Order of two Bloch levels at Γ in a tetragonal lattice with space group P4/nmm

A particle in the infinite continuum has H = −∇² + V, with

V = −0.3 C₁ + 0.5 C₂
C₁ = sin x sin z + sin y sin z
C₂ = sin x sin y cos z

The coordinates are the phases bᵢ·r of the cell's reciprocal basis, so ∇² = ∂x² + ∂y² + 0.25∂z², with energies in units of ħ²b₁²/2m. Reciprocal vectors G = (h, j, l) have integer entries, and |G|² = h² + j² + 0.25l².

At Bloch vector k = (0, 0, 0), sector A is even under (x, y, z) → (−x + π, y, z), and odd under (x, −y + π, z) and (x + π, y + π, −z). Sector B is even under (−x + π, y, z), and odd under (y, x, z) and (x + π, y + π, −z). Bound their lowest levels, E_A and E_B, and Δ = E_B − E_A.

Bounds and percentage ranges are rounded outwards (lower limits down, upper ones up). Percentages, and bounds on Δ for this V, come from the printed numbers.

Term by term V ≥ −(0.3×2 + 0.5×1) = −1.1, and subdividing the cell proves V ≥ v = −0.782.

Sector A has symmetrized waves of kinetic energy 1, 1.25, 2, …, of which eleven are needed.

function | kinetic energy t | mean square
f₁ = cos y | 1 | 1/2
f₂ = cos y cos 2z | 2 | 1/4
f₃ = sin x cos y sin z | 2.25 | 1/8
f₄ = sin 2y sin z | 4.25 | 1/4
f₅ = cos 2x cos y | 5 | 1/4
f₆ = sin x sin 2y | 5 | 1/4
f₇ = sin 2y sin 2z | 5 | 1/4
f₈ = sin x sin 2y cos z | 5.25 | 1/8
f₉ = cos 2x cos y cos 2z | 6 | 1/8
f₁₀ = sin x sin 2y cos 2z | 6 | 1/8
f₁₁ = cos 2x sin 2y sin 2z | 9 | 1/8

C₁f₁ = f₃ + (1/2) f₄
C₂f₁ = (1/2) f₈
Vf₁ = −0.3 f₃ − 0.15 f₄ + 0.25 f₈
C₁f₃ = (1/4) f₁ − (1/4) f₂ − (1/4) f₅ + (1/4) f₆ + (1/4) f₉ − (1/4) f₁₀
C₂f₃ = (1/8) f₇ − (1/8) f₁₁
Vf₃ = −0.075 f₁ + 0.075 f₂ + 0.075 f₅ − 0.075 f₆ + 0.0625 f₇ − 0.075 f₉ + 0.075 f₁₀ − 0.0625 f₁₁

So f₁ has energy θ = 1, and squared couplings (after normalization) w₃ = 0.3²/4 = 0.0225, w₄ = 0.15²/2 = 0.01125 and w₈ = 0.25²/4 = 0.015625. Orthogonal to f₁ and f₃, H ≥ t + v ≥ 1.25 − 0.782 = 0.468. So E = 0.467 is a lower bound if the Schur complement of H − E on f₁ and f₃ is nonnegative. Each other function lowers that by at most the product of its couplings over t + v − E, which leaves 1/2 × [[a, b], [b, c]], with
a = 0.533 − 0.01125/3.001 − 0.015625/4.001 ≥ 0.5253
c = 0.44575 − 0.0028125/0.751 − (97/12800)/3.751 − 0.0028125/4.751 − (1/1024)/7.751 ≥ 0.4392
b = −0.075
As a > 0 and ac ≥ b², E_A ≥ 0.467. From above, f₁ + u f₃ has energy (1 − 0.15 u + 0.5625 u²)/(1 + 0.25 u²), and u = 0.24 gives E_A ≤ 0.983.

Sector B starts at t = 1, 1.25, 2, …, of which eight are needed.

function | t | mean square
g₁ = sin x − sin y | 1 | 1
g₂ = sin x cos z − sin y cos z | 1.25 | 1/2
g₃ = sin x cos 2z − sin y cos 2z | 2 | 1/2
g₄ = cos 2x sin z − cos 2y sin z | 4.25 | 1/2
g₅ = cos 2x sin y − sin x cos 2y | 5 | 1/2
g₆ = cos 2x sin 2z − cos 2y sin 2z | 5 | 1/2
g₇ = cos 2x sin y cos z − sin x cos 2y cos z | 5.25 | 1/4
g₈ = cos 2x sin y cos 2z − sin x cos 2y cos 2z | 6 | 1/4

C₁g₁ = −(1/2) g₄
C₂g₁ = −(1/2) g₂ − (1/2) g₇
Vg₁ = −0.25 g₂ + 0.15 g₄ − 0.25 g₇
C₁g₂ = −(1/4) g₆
C₂g₂ = −(1/4) g₁ − (1/4) g₃ − (1/4) g₅ − (1/4) g₈
Vg₂ = −0.125 g₁ − 0.125 g₃ − 0.125 g₅ + 0.075 g₆ − 0.125 g₈

Here θ = 1, and w₂ = 0.25²/2 = 0.03125, w₄ = 0.15²/2 = 0.01125 and w₇ = 0.25²/4 = 0.015625. Keeping g₁ and g₂, with E = 0.888 below 2 − 0.782:
a = 0.112 − 0.01125/2.58 − 0.015625/3.58 ≥ 0.1032
c = 0.181 − 0.0078125/0.33 − 0.010625/3.33 − (1/256)/4.33 ≥ 0.1532
b = −0.125
As a > 0 and ac ≥ b², E_B ≥ 0.888. From above, g₁ + u g₂ has energy (1 − 0.25 u + 0.625 u²)/(1 + 0.5 u²), and u = 0.73 gives E_B ≤ 0.909.

So far −0.095 ≤ Δ ≤ 0.442, which leaves the order open. Now let P project on a sector's n functions of least kinetic energy, listed above or not. Ritz's upper bound ignores the rest. Schur's lower bound keeps the couplings to them, but lowers V to −0.782 among them. Aronszajn's lowers W = V + 0.782 ≥ 0 to WP(PWP)⁻¹PW, and also bounds the second level, which Temple's inequality needs.

sector | n | Ritz (upper) | Schur | Aronszajn | Temple | (upper − best lower)/splitting | time
A | 1 | 1.00 | 0.46 | 0.46 | no bound | 707% | 4 ms
A | 3 | 1.000 | 0.946 | 0.951 | 0.785 | 64% | 6 ms
A | 8 | 0.9787 | 0.9740 | 0.9741 | 0.9162 | 6.0% | 5 ms
A | 18 | 0.974878 | 0.974852 | 0.974853 | 0.974172 | 0.033% | 5 ms
A | 41 | 0.97485584 | 0.97485494 | 0.97485494 | 0.97481629 | 0.0012% | 8 ms
B | 1 | 1.00 | 0.41 | 0.45 | −0.23 | 720% | 4 ms
B | 3 | 0.9054 | 0.8967 | 0.8968 | 0.8375 | 11% | 5 ms
B | 8 | 0.9020 | 0.8977 | 0.8978 | 0.8650 | 5.5% | 5 ms
B | 19 | 0.8984779 | 0.8984744 | 0.8984744 | 0.8983960 | 0.0046% | 11 ms
B | 42 | 0.89847472 | 0.89847471 | 0.89847471 | 0.89847464 | 1.3×10⁻⁵% | 7 ms

Hence −0.07638113 ≤ Δ ≤ −0.07638022, and B is lower. Among all the levels at this k (uncertified), E_A is shared by bands 7 and 8 and E_B is band 5.

First-order perturbation theory gives Δ = 0, missing the splitting. Second order gives 1 − 0.0225/1.25 − 0.01125/3.25 − 0.015625/4.25 ≈ 0.974862 for A, which is provably too high, by 0.0080% to 0.0093% of |Δ|. For B it gives 1 − 0.03125/0.25 − 0.01125/3.25 − 0.015625/4.25 ≈ 0.867862, which is provably too low, by about 40% of |Δ|.

With λV in place of V, the two unrounded second-order sums predict Δ ≈ −0.107 λ².

λ | predicted | certified Δ
−1 | −0.107 | [−0.0764, −0.0763]
0.25 | −0.00669 | [−0.00649, −0.00648]
0.5 | −0.0268 | [−0.0240, −0.0239]
1 | −0.107 | [−0.0764, −0.0763]
2 | −0.428 | [−0.194, −0.193]
4 | −1.71 | [−0.360, −0.359]